Spectral gap of a quantum graph with twelve vertices and 19 wires

The wires are BL, FH of length 1; AE, DF, DG, DI, EJ, GJ of length 2; CD, FI, IJ of length 3; AB, AK, BC, CE, CJ, GI, HI, HJ of length 4. The Hamiltonian is −d²/dx², with ψ continuous and outgoing slopes that add up to zero at each vertex, so λ₁ = 0. Bound the gap λ₂. Does deleting a wire raise it or lower it?

Bounds are rounded outwards (lower ones down, upper ones up). Percentages and ratios come from the printed bounds.

Cutting AK or BL disconnects the graph, so rearrangement compares it only with an interval of the same length 55 (Nicaise): λ₂ ≥ π²/3025 ≥ 0.00326.

From above, take ψ linear on each wire, with A = 8, B = 7, C = 1, D = −4, E = 3, F = −5, G = −4, H = −5, I = −5, J = −2, K = 11, L = 7.

wire | ℓ | ∫ψ′² | ∫ψ | ∫ψ²
AB | 4 | 1/4 | 30 | 676/3
AE | 2 | 25/2 | 11 | 194/3
AK | 4 | 9/4 | 38 | 364
BC | 4 | 9 | 16 | 76
BL | 1 | 0 | 7 | 49
CD | 3 | 25/3 | −9/2 | 13
CE | 4 | 1 | 8 | 52/3
CJ | 4 | 9/4 | −2 | 4
DF | 2 | 1/2 | −9 | 122/3
DG | 2 | 0 | −8 | 32
DI | 2 | 1/2 | −9 | 122/3
EJ | 2 | 25/2 | 1 | 14/3
FH | 1 | 0 | −5 | 25
FI | 3 | 0 | −15 | 75
GI | 4 | 1/4 | −18 | 244/3
GJ | 2 | 2 | −6 | 56/3
HI | 4 | 0 | −20 | 100
HJ | 4 | 9/4 | −14 | 52
IJ | 3 | 3 | −21/2 | 39
all | 55 | 679/12 | −10 | 3967/3

With its mean removed, λ₂ ≤ (679/12)/(3967/3 − (−10)²/55) = 7469/174308 ≤ 0.04285.

On all such functions, ∫ψ′² − 0.042∫ψ² has the diagonal (0.86, 1.374, 0.8733, 1.707, 1.138, 1.749, 1.138, 1.374, 1.443, 1.623, 0.194, 0.986) and the off-diagonals −1.007 for ℓ = 1, −0.514 for ℓ = 2, −0.3543 for ℓ = 3 and −0.278 for ℓ = 4. Of its pivots 0.860, 1.28, 0.813, 1.55, 0.676, 1.58, 0.946, 0.718, 0.185, −7.06, 0.066, 0.015, one is negative, so these functions' gap exceeds 0.042. The rest of a general ψ vanishes at the vertices, adds its energy without a cross term, and costs at least π²/16. By Cauchy–Schwarz, 1/λ₂ ≤ 1/0.042 + 16/π², so λ₂ ≥ 0.03932. Dividing the wires into equal elements, the same two arguments give:

length | nodes | lower | upper | width/upper | time
1 | 48 | 0.04080 | 0.04098 | 0.44% | 3 ms
1/2 | 103 | 0.040829 | 0.040872 | 0.11% | 8 ms
1/4 | 213 | 0.040835 | 0.040846 | 0.027% | 30 ms
1/8 | 433 | 0.0408365 | 0.0408393 | 0.0069% | 0.1 s

On a wire of length ℓ, a solution of energy k² is fixed by its end values, which allows an exact count. The number of levels below k² is Σ⌊kℓ/π⌋ plus the number of negative Gaussian pivots of the vertex matrix with diagonal Σ cot kℓ and off-diagonals −1/sin kℓ.

Here every kℓ is below π, so only the pivots count.

k | pivots, A to L | count
0.20208 | 4.25, 6.34, 4.01, 7.69, 3.33, 7.80, 4.68, 3.55, 0.884, −36.7, 0.312, 9.5×10⁻⁵ | 1
0.20209 | 4.25, 6.34, 4.01, 7.69, 3.33, 7.80, 4.68, 3.55, 0.884, −36.7, 0.311, −0.00042 | 2

The count alone gives 0.0408363 ≤ λ₂ ≤ 0.0408404, and its lower bound is 13 times the first one. The elements' best lower and upper bounds are sharper, so in all 0.0408365 ≤ λ₂ ≤ 0.0408393.

Deleting a wire removes both a connection and some length. The same count is repeated for each wire that lies on a loop.

deleted | trial ψ at its vertices | new λ₂ ≥ | new λ₂ ≤ | change of midpoint
BC | 7, 1 | 0.028805 | 0.028806 | −29%
AE | 8, 3 | 0.017226 | 0.017227 | −58%
CD | 1, −4 | 0.030352 | 0.030354 | −26%
EJ | 3, −2 | 0.023273 | 0.023274 | −43%
CJ | 1, −2 | 0.038321 | 0.038322 | −6.2%
HJ | −5, −2 | 0.039925 | 0.039927 | −2.2%
IJ | −5, −2 | 0.038864 | 0.038865 | −4.8%
CE | 1, 3 | 0.040309 | 0.040310 | −1.3%
GJ | −4, −2 | 0.038534 | 0.038536 | −5.6%
AB | 8, 7 | 0.046077 | 0.046078 | +13%
DF | −4, −5 | 0.040909 | 0.040910 | +0.18%
DI | −4, −5 | 0.041280 | 0.041281 | +1.1%
GI | −4, −5 | 0.042840 | 0.042841 | +4.9%
DG | −4, −4 | 0.041662 | 0.041664 | +2.0%
FH | −5, −5 | 0.041535 | 0.041536 | +1.7%
FI | −5, −5 | 0.043023 | 0.043024 | +5.4%
HI | −5, −5 | 0.043944 | 0.043945 | +7.6%

Among these, the largest rise is 13%, for AB, and the largest fall is 58%, for AE.